Temple–Kato bounds from the top down for a quartic potential in two dimensions

(a) A particle in two dimensions has H = −∇² + V with V = 2r⁴ (ħ²/2m = 1). E₀ < E₁ < … are its levels with angular momentum ℓ = 1. Starting from a crude lower bound on E₂, enclose E₁ and then E₀.
(b) As in (a), with ℓ = 2.

Bounds are rounded outwards (lower ones down, upper ones up), and energy variances are rounded up. Gaps and percentages come from the rounded numbers as printed.

(a) Writing ψ = re^(iθ)f(r) makes f a radial function in 4 dimensions, with ∇²f = f″ + 3f′/r and weight r³.

The harmonic potential V₀ = 9r² has levels eₙ = 3(4n + 4). Since
  V − V₀ + 81/8 = 2r⁴ − 9r² + 81/8 = 2(r² − 9/4)² ≥ 0
min–max gives E₂ ≥ 36 − 81/8 = 207/8.

Write η for a state's mean energy and σ² for its variance. For χ = (r² − 3/4)φ with φ = e^(−3r²/2), (H − 18)χ = (2r⁶ − 21r⁴/2 + 51r²/4 − 7/2)φ. Averaging over the normalized φ², ⟨rⁿ⁺²⟩/⟨rⁿ⟩ = (n + 4)/6, so ⟨r²⟩ = 2/3, ⟨r⁴⟩ = 2/3, ⟨r⁶⟩ = 8/9, ⟨r⁸⟩ = 40/27, ⟨r¹⁰⟩ = 80/27 and ⟨r¹²⟩ = 560/81. Then
  ‖χ‖² = ⟨r⁴ − 3r²/2 + 9/16⟩ = 2/3 − 1 + 9/16 = 11/48
  (χ, (H − 18)χ) = ⟨2r⁸ − 12r⁶ + 165r⁴/8 − 209r²/16 + 21/8⟩ = 80/27 − 32/3 + 55/4 − 209/24 + 21/8 = −1/27
  ‖(H − 18)χ‖² = ⟨4r¹² − 42r¹⁰ + 645r⁸/4 − 1127r⁶/4 + 3777r⁴/16 − 357r²/4 + 49/4⟩ = 2240/81 − 1120/9 + 2150/9 − 2254/9 + 1259/8 − 119/2 + 49/4 = 1153/648
so η₁ = 18 + (−1/27)/(11/48) = 1766/99 and σ₁² = (1153/648)/(11/48) − (16/99)² < 7.74. As (H − E₁)(H − 207/8) ≥ 0, E₁ ≥ 1766/99 − 7.74/(207/8 − 1766/99) > 16.8752.

Now E₁ ≥ 33/2 serves in Temple's inequality for the lowest level. For f = (1 + 2r²/3)φ with φ = e^(−3r²/2), (H − 7)f = (4r⁶/3 − 4r⁴ + 7r²/3 − 1/3)φ. With the same moments,
  ‖f‖² = ⟨4r⁴/9 + 4r²/3 + 1⟩ = 8/27 + 8/9 + 1 = 59/27
  (f, (H − 7)f) = ⟨8r⁸/9 − 4r⁶/3 − 22r⁴/9 + 19r²/9 − 1/3⟩ = 320/243 − 32/27 − 44/27 + 38/27 − 1/3 = −103/243
  ‖(H − 7)f‖² = ⟨16r¹²/9 − 32r¹⁰/3 + 200r⁸/9 − 176r⁶/9 + 73r⁴/9 − 14r²/9 + 1/9⟩ = 8960/729 − 2560/81 + 8000/243 − 1408/81 + 146/27 − 28/27 + 1/9 = 515/729
so η = 7 + (−103/243)/(59/27) = 3614/531 and σ² = (515/729)/(59/27) − (103/531)² < 0.286. Thus E₀ ≥ 3614/531 − 0.286/(33/2 − 3614/531) > 6.7765.

Since E₀ ≤ 3614/531, also (H − 3614/531)(H − E₁) ≥ 0, and χ gives Kato's E₁ ≤ 1766/99 + 7.74/(1766/99 − 3614/531) < 18.5400.

So 6.7765 ≤ E₀ ≤ 6.8061, a gap of 0.44% of the height above the bottom of the well. Numerically (uncertified) E₀ ≈ 6.79630. On the same scale the lower bound misses it by 0.29%, and the upper by 0.14%. The interval 16.8752 ≤ E₁ ≤ 18.5400, around the numerical 17.40091, is 16% of the numerical spacing.

(b) Writing ψ = r²e^(2iθ)f(r) makes f a radial function in 6 dimensions, with ∇²f = f″ + 5f′/r and weight r⁵.

The harmonic potential V₀ = 9r² has levels eₙ = 3(4n + 6). Since
  V − V₀ + 81/8 = 2r⁴ − 9r² + 81/8 = 2(r² − 9/4)² ≥ 0
min–max gives E₂ ≥ 42 − 81/8 = 255/8.

For χ = (r² − 1)φ with φ = e^(−3r²/2), (H − 23)χ = (2r⁶ − 11r⁴ + 16r² − 7)φ. Averaging over the normalized φ², ⟨rⁿ⁺²⟩/⟨rⁿ⟩ = (n + 6)/6, so ⟨r²⟩ = 1, ⟨r⁴⟩ = 4/3, ⟨r⁶⟩ = 20/9, ⟨r⁸⟩ = 40/9, ⟨r¹⁰⟩ = 280/27 and ⟨r¹²⟩ = 2240/81. Then
  ‖χ‖² = ⟨r⁴ − 2r² + 1⟩ = 4/3 − 2 + 1 = 1/3
  (χ, (H − 23)χ) = ⟨2r⁸ − 13r⁶ + 27r⁴ − 23r² + 7⟩ = 80/9 − 260/9 + 36 − 23 + 7 = 0
  ‖(H − 23)χ‖² = ⟨4r¹² − 44r¹⁰ + 185r⁸ − 380r⁶ + 410r⁴ − 224r² + 49⟩ = 8960/81 − 12320/27 + 7400/9 − 7600/9 + 1640/3 − 224 + 49 = 305/81
so η₁ = 23 and σ₁² = (305/81)/(1/3) = 305/27. As (H − E₁)(H − 255/8) ≥ 0, E₁ ≥ 23 − (305/27)/(255/8 − 23) = 41651/1917 > 21.727.

Now E₁ ≥ 43/2 serves in Temple's inequality for the lowest level. For f = (1 + 5r²/6)φ with φ = e^(−5r²/3), (H − 11)f = (5r⁶/3 − 196r⁴/27 + 15r²/2 − 1)φ. Averaging over the normalized φ², ⟨rⁿ⁺²⟩/⟨rⁿ⟩ = 3(n + 6)/20, so ⟨r²⟩ = 9/10, ⟨r⁴⟩ = 27/25, ⟨r⁶⟩ = 81/50, ⟨r⁸⟩ = 729/250, ⟨r¹⁰⟩ = 15309/2500 and ⟨r¹²⟩ = 45927/3125. Then
  ‖f‖² = ⟨25r⁴/36 + 5r²/3 + 1⟩ = 3/4 + 3/2 + 1 = 13/4
  (f, (H − 11)f) = ⟨25r⁸/18 − 355r⁶/81 − 109r⁴/108 + 20r²/3 − 1⟩ = 81/20 − 71/10 − 109/100 + 6 − 1 = 43/50
  ‖(H − 11)f‖² = ⟨25r¹²/9 − 1960r¹⁰/81 + 56641r⁸/729 − 1010r⁶/9 + 7643r⁴/108 − 15r² + 1⟩ = 5103/125 − 18522/125 + 56641/250 − 909/5 + 7643/100 − 27/2 + 1 = 671/500
so η = 11 + (43/50)/(13/4) = 3661/325 and σ² = (671/500)/(13/4) − (86/325)² < 0.343. Thus E₀ ≥ 3661/325 − 0.343/(43/2 − 3661/325) > 11.231.

Since E₀ ≤ 3661/325, also (H − 3661/325)(H − E₁) ≥ 0, and χ gives Kato's E₁ ≤ 23 + (305/27)/(23 − 3661/325) < 23.963.

So 11.231 ≤ E₀ ≤ 11.265, a gap of 0.30% of the height above the bottom of the well. Numerically (uncertified) E₀ ≈ 11.2487. On the same scale the lower bound misses it by 0.16%, and the upper by 0.14%. The interval 21.727 ≤ E₁ ≤ 23.963, around the numerical 23.0695, is 19% of the numerical spacing. Note that η₁ ≈ 23.0000 lies below E₁, so it is no upper bound.